Two qubits with XY exchange, and one mode with transverse coupling

With Pauli matrices X, Y, Z and an untruncated oscillator a, in units of a's quantum,
H = 1.5(Z₁ + Z₂) + X₁X₂ + Y₁Y₂ + a†a + 0.8(X₁ − X₂)(a + a†).
Bound the ground energy E from below, by sums of squares and by constraints on the ground state's moments.

Bounds are rounded outwards (lower ones down, upper ones up). Gaps and percentages come from the printed numbers, unless stated otherwise.

H is real and commutes with Z₁Z₂(−1)^(a†a) and the relabelling (2 → 1, 1 → 2, a → −a). A Ritz state with up to 16 quanta gives E ≤ −4.29694, which is S ≈ 1.30 below the uncoupled level at −3.000. Dropping the square A†A with A = 0.8(X₁ − X₂) + a leaves −1.28 + 1.5(Z₁ + Z₂) + 2.28X₁X₂ + Y₁Y₂, so E ≥ −4.5600, a gap of 0.20 S.

Any other squares A†A may be dropped too, if what remains acts on the qubits alone. Letting A combine a, a† and qubit operators of the same symmetry gives −4.3403, closing 84% of that gap. Further terms in A, the best pair first, with the runners-up in brackets:
X₁X₂a and X₁X₂a†: −4.3238, 90% closed (in their place, the pair with Z₁Z₂a would reach about −4.3354 and that with Y₁Y₂a −4.3371).
Y₁Y₂a and Y₁Y₂a†: −4.3125, 94% closed (in their place, the pair with Z₁Z₂a would reach about −4.3125 and that with (Z₁a + Z₂a) −4.3238).
(Z₁a + Z₂a) and (Z₁a† + Z₂a†): −4.3023, 98% closed (in their place, the pair with (i(X₁Y₂a + Y₁X₂a)) would reach about −4.3023 and that with Z₁Z₂a −4.3125).

Pruned and rounded, such a certificate is H = R + Σ Qᵢⱼvᵢ†vⱼ, with Q positive semidefinite and given by its lower triangle:
v = (X₁ − X₂, i(Y₁ − Y₂), X₁Z₂ − Z₁X₂, i(Y₁Z₂ − Z₁Y₂), a, a†, X₁X₂a, X₁X₂a†),
Q = [0.708; −0.24, 0.279; 0.24, −0.234, 0.279; −0.147, 0.135, −0.135, 0.074; 0.359, −0.073, −0.028, −0.026, 0.429; 0.041, −0.073, 0.028, −0.026, 0, 0.071; −0.359, −0.028, −0.073, 0.026, −0.05, 0, 0.429; −0.041, 0.028, −0.073, 0.026, 0, 0.05, 0, 0.071].
Expanding reproduces H's terms with oscillators, here up to adjoints and relabelling:
X₁a: 0.359 + 0.041 + 0.359 + 0.041 = 0.8
a†a: 0.429 + 0.071 + 0.429 + 0.071 = 1
iY₁a: 0.073 − 0.073 + 0.073 − 0.073 = 0
X₁Z₂a: −0.028 + 0.028 − 0.028 + 0.028 = 0
iY₁Z₂a: 0.026 − 0.026 + 0.026 − 0.026 = 0
X₁X₂a†a: −2·0.05 + 2·0.05 = 0
What remains is R = −2.822 + 1.528(X₁X₂ + Y₁Y₂) − 1.524Z₁Z₂, whose lowest eigenvalue gives E ≥ −4.354. This short version closes 78% of the first gap.

Allowing every A that is linear in the oscillator is the same as minimizing ⟨H⟩ over moments of degree 2 with all ⟨A†A⟩ ≥ 0, and gives −4.3023. An eigenstate also has ⟨[H, O]⟩ = 0, which that optimum violates. Of the most violated cases, these four gain most, with shares from unrounded bounds:
[H, X₁Z₂a] = −0.8Z₂ + 0.8iX₁Y₂ − 2iY₂a − X₁Z₂a + 3iY₁Z₂a + 1.6i(X₁Y₂a² + X₁Y₂a†a) has the mean −0.10. Imposed alone, it closes 2.2% of what is left.
[H, X₁a] = −0.8 + 0.8X₁X₂ − X₁a + 3iY₁a − 2iZ₁Y₂a has the mean −0.010. Imposed alone, it closes under 1% of what is left.
[H, iY₁a] = −0.8Z₁ + 0.8iY₁X₂ + 3X₁a − iY₁a − 2Z₁X₂a − 1.6(Z₁a² + Z₁a†a) has the mean 0.098. Imposed alone, it closes under 1% of what is left.
[H, iY₁Z₂a] = −0.8(Y₁Y₂ + Z₁Z₂) − 2X₂a + 3X₁Z₂a − iY₁Z₂a − 1.6(Y₁Y₂a² + Y₁Y₂a†a + Z₁Z₂a² + Z₁Z₂a†a) has the mean 0.032. Imposed alone, it closes under 1% of what is left.
A ground state has ⟨O†[H, O]⟩ ≥ 0 as well, since O cannot lower its energy. One case limits the fourth moment:
O = a²: ⟨1.6(X₁a†²a − X₂a†²a) + 2a†²a²⟩ ≤ 0.

In the table O runs over the products whose commutator fits the degree, and ⟨Oᵢ†[H, Oⱼ]⟩ is a positive matrix.
constraints | moments | lower bound | gap/S | time
degree 2: squares | 19 | −4.3023 | 0.0041 | 8 ms
and [H, O] | 19 | −4.3007 | 0.0029 | 10 ms
and O†[H, O] | 19 | −4.3002 | 0.0025 | 30 ms
degree 4: squares alone | 44 | −4.3023 | 0.0041 | 20 ms
and O†[H, O] for O = a² | 44 | −4.3019 | 0.0038 | 20 ms
and [H, O] | 44 | −4.2987 | 0.0014 | 20 ms
and O†[H, O] | 44 | −4.29708* | 1.1e-4 | 70 ms
*Proved, but the solver was too inaccurate to tell whether these constraints give more.
Squares of degree 4 alone gain nothing, as their quartic terms cannot cancel. The solver's residuals are bounded with the ground state's ‖aᵏψ‖ ≤ 1.6ᵏ, which follows from taking those powers for O. Maximizing ⟨H⟩ under the last row's constraints gives E ≤ −4.2892 with no trial state.

With ⟨H⟩ held below the Ritz bound, the sixth row encloses these moments of the equal mixture of ground states:
moment | first row's optimum (uncertified) | proved
⟨Z₁⟩ | −0.454 | [−0.46, −0.44]
⟨X₁X₂⟩ | −0.753 | [−0.77, −0.74]
⟨Y₁Y₂⟩ | −0.125 | [−0.142, −0.132]
⟨X₁a⟩ | −1.252 | [−1.26, −1.23]
⟨a²⟩ | 2.003 | [1.96, 2.01]
⟨a†a⟩ | 1.946 | [1.88, 1.95]